Is the ground state in a magnetic field rotationally symmetric?

(a) A particle in the plane has H = −∇² − BL + B²r²/4 + v, with L its angular momentum, B = 6 and v = 2r + 2/r. Let E(m) be its lowest energy with L = m. Without a field the ground state has m = 0. Prove or refute that it still has.
(b) As in (a), with v = 2r + 4/r.

Bounds are rounded outwards (lower ones down, upper ones up). Differences and percentages come from the rounded numbers as printed.

(a) For ψ = rᵐe^(imθ)f(r) with m ≥ 0, f is a radial function in 2m + 2 dimensions with V = v + B²r²/4 − mB, and E(−m) = E(m) + 2mB.

For m = 3, V = 9r² + 2r − 18 + 2/r. The state f = e^(−a²r²/2) has ⟨rⁿ⁺²⟩/⟨rⁿ⟩ = (n + 8)/(2a²) and ⟨r⟩ = 35√π/(32a), and kinetic energy 4a². So ⟨H⟩ = 4a² + 36/a² + 35√π/(16a) − 18 + 5√π·a/8, which has a minimum near a = 1.74, and a = 5/3 gives E(3) ≤ 100/9 + 324/25 + 21√π/16 − 18 + 25√π/24 < 10.25.

For m = 0, V = 9r² + 2r + 2/r. For real W(r), integrating ‖ψ′ + Wψ‖² by parts gives H = A†A + U, with A = d/dr + W and U = V + div W − W², where div W = W′ + W/r (it is enough to treat ψ that vanish near r = 0). As A†A ≥ 0, E(0) ≥ inf U, and a number lies under U if the difference can be written with no negative term. With W = ar, U = (9 − a²)r² + 2r + 2a + 2/r, and inf U is largest near a = 2.55. For W = 5r/2,
  div W = 5 and W² = 25r²/4
  U = 11r²/4 + 2r + 5 + 2/r
  r(U − 21/2) = 11r³/4 + 2r² − 11r/2 + 2 = (r − 2/3)²(11r/4 + 47/48) + (75/16)(r − 26/45)² ≥ 0
so E(0) ≥ 21/2 = 10.5.

So the claim is false. Uncertified, the levels for m = 0 to 5 are 12.331, 10.560, 10.216, 10.155, 10.194 and 10.276. The proved E(0) − E(3) ≥ 10.5 − 10.25 = 0.25 is 11% of the numerical difference.

(b) For m = 5, V = 9r² + 2r − 30 + 4/r. The state f = e^(−a²r²/2) has ⟨rⁿ⁺²⟩/⟨rⁿ⟩ = (n + 12)/(2a²) and ⟨r⟩ = 693√π/(512a), and kinetic energy 6a². So ⟨H⟩ = 6a² + 54/a² + 693√π/(256a) − 30 + 63√π·a/64, which has a minimum near a = 1.73, and a = 5/3 gives E(5) ≤ 50/3 + 486/25 + 2079√π/1280 − 30 + 105√π/64 < 11.90.

For m = 0, V = 9r² + 2r + 4/r. With W = ar, U = (9 − a²)r² + 2r + 2a + 4/r, and inf U is largest near a = 2.09. For W = 2r,
  div W = 4 and W² = 4r²
  U = 5r² + 2r + 4 + 4/r
  r(U − 40/3) = 5r³ + 2r² − 28r/3 + 4 = (r − 2/3)²(5r + 26/3) + 4/27 ≥ 0
so E(0) ≥ 40/3 > 13.33.

So the claim is false. Uncertified, the levels for m = 0 to 5 are 16.304, 13.388, 12.456, 12.056, 11.870 and 11.790. The proved E(0) − E(5) ≥ 13.33 − 11.9 = 1.43 is 32% of the numerical difference.